The one-dimensional soft-Coulomb model of H₃

Three electrons on a continuous line repel by w(r) = 1/√(r² + 1), in atomic units. Fixed nuclei of charges 1, 1 and 1 at x = −4, 0 and 4 attract each with v(x) = −1/√((x + 4)² + 1) − 1/√(x² + 1) − 1/√((x − 4)² + 1). E is the lowest quartet. Nuclear repulsion is not included.

Bounds, including those on v, orbital energies and Onsager's cost, are rounded outwards (lower ones down, upper ones up). Gaps come from the printed numbers.

Cutting the line at ±13 with Neumann conditions can only lower E, and v ≥ −0.246 outside. With one, two or three electrons out there, their repulsion dropped and the rest bounded as below, the energy is at least −2.067 − 0.246 = −2.313, −1.214 − 2 × 0.246 = −1.706 or −3 × 0.246 = −0.738. So a lower bound for |x| < 13 holds on the whole line, up to −2.313.

At the nuclei, v(0) = −1/√17 − 1 − 1/√17 = −1.485 and v(4) = −1/√65 − 1/√17 − 1 = −1.367. Inside the cuts, orbitals 1 to 7 have energies of at least −1.214, −1.077, −0.996, −0.699, −0.525, −0.395, −0.309. Dropping w gives E ≥ −1.214 − 1.077 − 0.996 = −3.287.

Onsager: w is positive definite, so the three electrons with countercharges 0.8, 0.8 and 0.8 at −4, 0 and 4 have energy ≥ 0, self-terms included. In place of their repulsion, v becomes −0.2/√((x + 4)² + 1) − 0.2/√(x² + 1) − 0.2/√((x − 4)² + 1), at a cost of ½(3 + 0.8² + 0.8² + 0.8²)w(0) + 1.28w(4) + 0.64w(8) ≤ 2.850. The new levels inside the cuts give E ≥ −0.223 − 0.157 − 0.087 − 2.850 = −3.317, worse than dropping w.

A preliminary trial state gives E ≤ −2.59. Bazley's inequality w ≥ P[P(w + c)⁻¹P]⁻¹P − c holds for any projection P and shift c > 0. If P keeps the orbital products with energy under the cutoff −2.59 + 3c, all others stay at or above −2.59, and a finite matrix gives the bound. Projected singly, the pairs in the orbitals (1,2,3), even or odd under exchange, would trade means for harmonic means:
pair | number | ⟨w⟩ | 1/⟨1/(w + 0.02)⟩ − 0.02
(1,2) odd | 1 | 0.351 − 0.093 ≈ 0.258 | 0.221
(1,3) odd | 1 | 0.369 − 0.089 ≈ 0.280 | 0.247
(2,3) odd | 1 | 0.389 − 0.192 ≈ 0.197 | 0.157
First order is about −3.287 + 0.258 + 0.280 + 0.197 ≈ −2.552. The cutoff −2.53 keeps eleven quartets and gives −2.607. The best trial state's main configurations in the first eight orbitals have these uncertified weights.
orbitals | energy | in that matrix's lowest state | in the best trial state (hard-wall orbitals)
(1,2,3) | −1.214 − 1.077 − 0.996 = −3.287 | 0.9239 | 0.9116
(1,3,4) | −1.214 − 0.996 − 0.699 = −2.909 | 0.0580 | 0.0621
(1,2,5) | −1.214 − 1.077 − 0.525 = −2.816 | 0.0154 | 0.0191
(2,3,5) | −1.077 − 0.996 − 0.525 = −2.598 | 0.0024 | 0.0022
(3,4,5) | −0.996 − 0.699 − 0.525 = −2.220 | left out | 0.0015
(2,3,7) | −1.077 − 0.996 − 0.309 = −2.382 | left out | 0.0007
(1,3,6) | −1.214 − 0.996 − 0.395 = −2.605 | 0.0003 | 0.0006
all others | – | under 0.0005 | 0.0022

Rayleigh–Ritz with walls at ±13 gives upper bounds, and gaps are relative to w's effect, 0.689.
c | cutoff | Neumann states | lower | upper | gap | time
0.02 | −2.53 | 11 | −2.607 | −2.593 | 2.0% | 40 ms
0.15 | −2.14 | 31 | −2.6005 | −2.5968 | 0.54% | 50 ms
0.3 | −1.69 | 75 | −2.5992 | −2.5979 | 0.19% | 60 ms
0.7 | −0.49 | 309 | −2.59848 | −2.59826 | 0.032% | 0.11 s
1.5 | 1.91 | 1130 | −2.598350 | −2.598323 | 0.0039% | 0.93 s
At the fixed cutoff −0.49, c = 0.035 gives −2.59879, c = 0.35 gives −2.59857, c = 0.7 gives −2.59848 and c = 0.77 gives only the omitted states' −0.49 − 3 × 0.77 = −2.8. Altogether −2.598350 ≤ E ≤ −2.598323.

Moving the three nuclei gives:
spacings | nuclear repulsion | that plus E
3, 3 | 2w(3) + w(6) = 0.7969 | [−1.94443, −1.94415]
3.5, 3.5 | 2w(3.5) + w(7) = 0.6909 | [−1.97341, −1.97325]
4, 4 | 2w(4) + w(8) = 0.60910598 | [−1.989245, −1.989217]
4.5, 4.5 | 2w(4.5) + w(9) = 0.5443 | [−1.99792, −1.99787]
5.5, 5.5 | 2w(5.5) + w(11) = 0.4483 | [−2.00527, −2.00524]
The total falls at each step outwards.